Ising model on the centred rectangular lattice, with J₁, J₂, W₁, W₂ and h

The infinite centred rectangular lattice consists of the integer points (x, y) with x + y even, with metric R² = x² + 2y². Each site has a spin σ = ±1, and H = Σ J σᵢσⱼ + Σ W σᵢσⱼσₖ − Σ h σᵢ, counting each pair once, with couplings labelled by symmetry class. W₁ acts on every image of the triangle (0,0), (2,0), (1,1) (2 per site). W₂ acts on every image of the triangle (0,0), (1,1), (0,2) (2 per site).

class | R² | example | pairs per site
1 | 3 | (0,0) to (1,1) | 2
2 | 4 | (0,0) to (2,0) | 1

Bound the ground-state energy per site, E₀, for (J₁, J₂, W₁, W₂, h) = (3, −1, 1, 1, 2), (6, 4, −2, 1, 2), (3, 1, 1, 1, 6), (3, 1, 1, 1, 18) and (3, −1, 1, 1, 9).

With spatial averages M = ⟨σ⟩, C = ⟨σᵢσⱼ⟩ and T = ⟨σᵢσⱼσₖ⟩, the energy per site is E = 2J₁C₁ + J₂C₂ + 2W₁T₁ + 2W₂T₂ − hM. An inequality that holds in every state of a small cluster can be averaged over all the cluster's symmetry images. That makes it a linear constraint on these moments in any configuration, periodic or not. Below, a, b, c, … are the values on a cluster's sites, in order, and brackets give the classes of their pairs. Each step adds a constraint that the last optimum violates, and minimizes E again. The steps were picked from a wider search, with the final certificate known.

For (3, −1, 1, 1, 2), E = −2M + 6C₁ − C₂ + 2T₁ + 2T₂. Term by term, E ≥ −13 at the moments (M, C₁, C₂, T₁, T₂) = (1, −1, 1, −1, −1).
On the pair a (0,0), b (1,1) [in class 1], L₁ = ⟨(1−a)(1−b)⟩ = 1 − 2M + C₁ ≥ 0. It was −2 at the last optimum; now linear programming gives E ≥ −11 at (0, −1, 1, −1, −1).
On the triangle a (0,0), b (1,1), c (0,2), add these lines, whose means follow the arrows:
  a + c → 2M
  ab + bc → 2C₁
  2abc → 2T₂
Over 2³ states the least sum is −2, so L₂ = 1 + M + C₁ + T₂ ≥ 0. It was −1; now E ≥ −9 at (0, −1, 1, −1, 0).
On (0,0), (2,0), (1,1) [ab in class 2; abc in T₁], ⟨(1−a)(1+b)(1−c) + (1+a)(1−b)(1−c)⟩ = 2 − 2M − 2C₂ + 2T₁, so L₃ = 1 − M − C₂ + T₁ ≥ 0. It was −1; now E ≥ −8 at (0, −1, 0, −1, 0).
On (0,0), (2,0), (1,1) [ac, bc in class 1; ab in 2], ⟨(a+b+c)²⟩ = 3 + 4C₁ + 2C₂ ≥ 1, as the sum is odd, so L₄ = 1 + 2C₁ + C₂ ≥ 0. It was −1; now E ≥ −7 at (0, −1, 1, 0, 0).
The certificate is E + 7 = L₁ + 2L₂ + 2L₃ + L₄ + (1 + C₁), in which no term is negative. From above, a search of periodic cells suggests σ = −1 only where x ≡ 0 mod 2 (2-site cell). Per cell 4 of 4 and 0 of 2 pairs are antiparallel, which matches the optimum, so E₀ = −7.
Relative to the ordering energy (a uniformly random configuration’s energy minus this one’s), 7, the gap went 86%, 57%, 29%, 14%, 0, and dropping one constraint reopens it to 29% (L₁), 29% (L₂), 29% (L₃) or 14% (L₄). For general couplings the multipliers are (2W₂ + h − 2W₁)/2 on L₁, 2W₂ on L₂, 2W₁ on L₃, J₂ + 2W₁ on L₄ and (4J₁ − 4J₂ − 6W₁ − 6W₂ − h)/2 on (1 + C₁). Varying h alone, the proof holds for 0 ≤ h ≤ 4.

For (6, 4, −2, 1, 2), E = −2M + 12C₁ + 4C₂ − 4T₁ + 2T₂. With L₁ to L₄, E ≥ −12 at (1/3, −1/3, −1/3, 1, −1).
On (0,0), (2,0), (1,1) [ac, bc in 1; ab in 2; abc in T₁], L₅ = ⟨(1−a)(1−b)(1−c)⟩ = 1 − 3M + 2C₁ + C₂ − T₁ ≥ 0. It was −2; now E ≥ −32/3 at (−1/3, −1, 1, 1, 1/3).
On the sites of L₁, L₆ = ⟨(1+a)(1+b)⟩ = 1 + 2M + C₁ ≥ 0. It was −2/3; now E ≥ −28/3 at (−1/3, −1/3, −1/3, 1, −1/3).
The certificate is E + 28/3 = 2L₂ + (4/3)L₄ + (8/3)L₅ + 2L₆ + (4/3)(1 − T₁). Take σ = +1 only where x ≡ 0 mod 3 (3-site cell). Per cell 4 of 6 and 2 of 3 pairs are antiparallel, which matches the optimum, so E₀ = −28/3.
Relative to the ordering energy, 28/3, the gap went 29%, 14%, 0, and dropping one constraint reopens it to 14% (L₂), 4.1% (L₄), 29% (L₅) or 14% (L₆). As C₂ = −1/3 + (7/3)L₄ − (4/3)L₅ − 2L₆ + (4/3)(1 − T₁), any configuration within ε of E₀ has −1/3 − ε ≤ C₂ ≤ −1/3 + (7/4)ε.

For (3, 1, 1, 1, 6), E = −6M + 6C₁ + C₂ + 2T₁ + 2T₂. With L₁ to L₆, E ≥ −25/3 at (1/3, −1/3, −1/3, −1, −1).
On the rhombus a (1,−1), b (0,0), c (2,0), d (1,1), add:
  a + d → 2M
  ab + ac + bd + cd → 4C₁
  2bc → 2C₂
  abc + bcd → 2T₁
  2(abd + acd) → 4T₂
Over 2⁴ states the least sum is −2, so L₇ = 1 + M + 2C₁ + C₂ + T₁ + 2T₂ ≥ 0. It was −8/3; now E ≥ −17/3 at (1/3, −1/3, −1/3, −1, 1/3).
The certificate is E + 17/3 = (10/3)L₁ + (1/3)L₃ + (1/3)L₄ + L₇ + (2/3)(1 + T₁). Take σ = −1 only where x ≡ 0 mod 3 (3-site cell). Per cell 4 of 6 and 2 of 3 pairs are antiparallel, which matches the optimum, so E₀ = −17/3.
Relative to the ordering energy, 17/3, the gap went 47%, 0, and dropping one constraint reopens it to 5.9% (L₃), 5.9% (L₄) or 47% (L₇). Dropping just L₁ costs nothing. The simpler choice of σ = −1 only where x ≡ 0 mod 2 (2-site cell) has moments (0, −1, 1, 0, 0), so the certificate's nonzero term is 1 + T₁ = 1, and it lies (2/3)·1 = 2/3 above the lower bound.

For (3, 1, 1, 1, 18), E = −18M + 6C₁ + C₂ + 2T₁ + 2T₂. With L₁ to L₇, E ≥ −17 at (1, 1, −1, −1, −1).
On (0,0), (2,0) [in class 2], L₈ = ⟨(1−a)(1−b)⟩ = 1 − 2M + C₂ ≥ 0. It was −2; now E ≥ −59/5 at (3/5, 1/5, 1/5, −1/5, −1).
On the sites of L₂, add:
  −(a + c) → −2M
  −(ab + bc) → −2C₁
  2abc → 2T₂
Over 2³ states the least sum is −2, so L₉ = 1 − M − C₁ + T₂ ≥ 0. It was −4/5; now E ≥ −11 at (1/2, 0, 0, −1/2, −1/2).
The certificate is E + 11 = 6L₁ + (3/2)L₃ + (1/2)L₇ + 2L₈ + L₉. Take σ = −1 only at (0,0), with periods (2,2), (2,−2) (4-site cell). Per cell 4 of 8 and 2 of 4 pairs are antiparallel, which matches the optimum, so E₀ = −11.
Relative to the ordering energy, 11, the gap went 55%, 7.3%, 0, and dropping one constraint reopens it to 8.4% (L₃), 12% (L₇), 18% (L₈) or 7.3% (L₉). Dropping just L₁ costs nothing. For general couplings the multipliers are (4J₁ − 2J₂ − 6W₁ + 2W₂ + h)/4 on L₁, (26W₁ + h − 4J₁ − 2J₂ − 6W₂)/16 on L₃, (4J₁ + 2J₂ + 6W₁ + 6W₂ − h)/16 on L₇, (6J₂ + 10W₁ + h − 4J₁ − 6W₂)/8 on L₈ and (10W₂ + h − 4J₁ − 2J₂ − 6W₁)/8 on L₉. Varying h alone, the proof holds for 10 ≤ h ≤ 26. Below 10 the structure is beaten by σ = −1 only where x ≡ 0 mod 3 (3-site cell), with moments (1/3, −1/3, −1/3, −1, 1/3). Above 26 it is beaten by σ = +1 everywhere, with moments (1, 1, 1, 1, 1).

For (3, −1, 1, 1, 9), E = −9M + 6C₁ − C₂ + 2T₁ + 2T₂. With L₁ to L₉, E ≥ −22/3 at (1/3, −1/3, 1, 1/3, −1).
The certificate is E + 22/3 = (13/3)L₁ + (7/6)L₃ + (5/6)L₇ + (2/3)(1 − C₂) + (1/3)(1 + T₂). Take σ = −1 only where y ≡ 0 mod 3 (3-site cell). Per cell 4 of 6 and 0 of 3 pairs are antiparallel, which matches the optimum, so E₀ = −22/3.
Relative to the ordering energy, 22/3, dropping one constraint reopens the gap to 21% (L₃) or 18% (L₇). Dropping just L₁ costs nothing. The simpler choice of σ = −1 only where x ≡ 0 mod 2 (2-site cell) has moments (0, −1, 1, 0, 0), so the certificate's nonzero term is 1 + T₂ = 1, and it lies (1/3)·1 = 1/3 above the lower bound.

The searches whose results were kept took 0.6 s.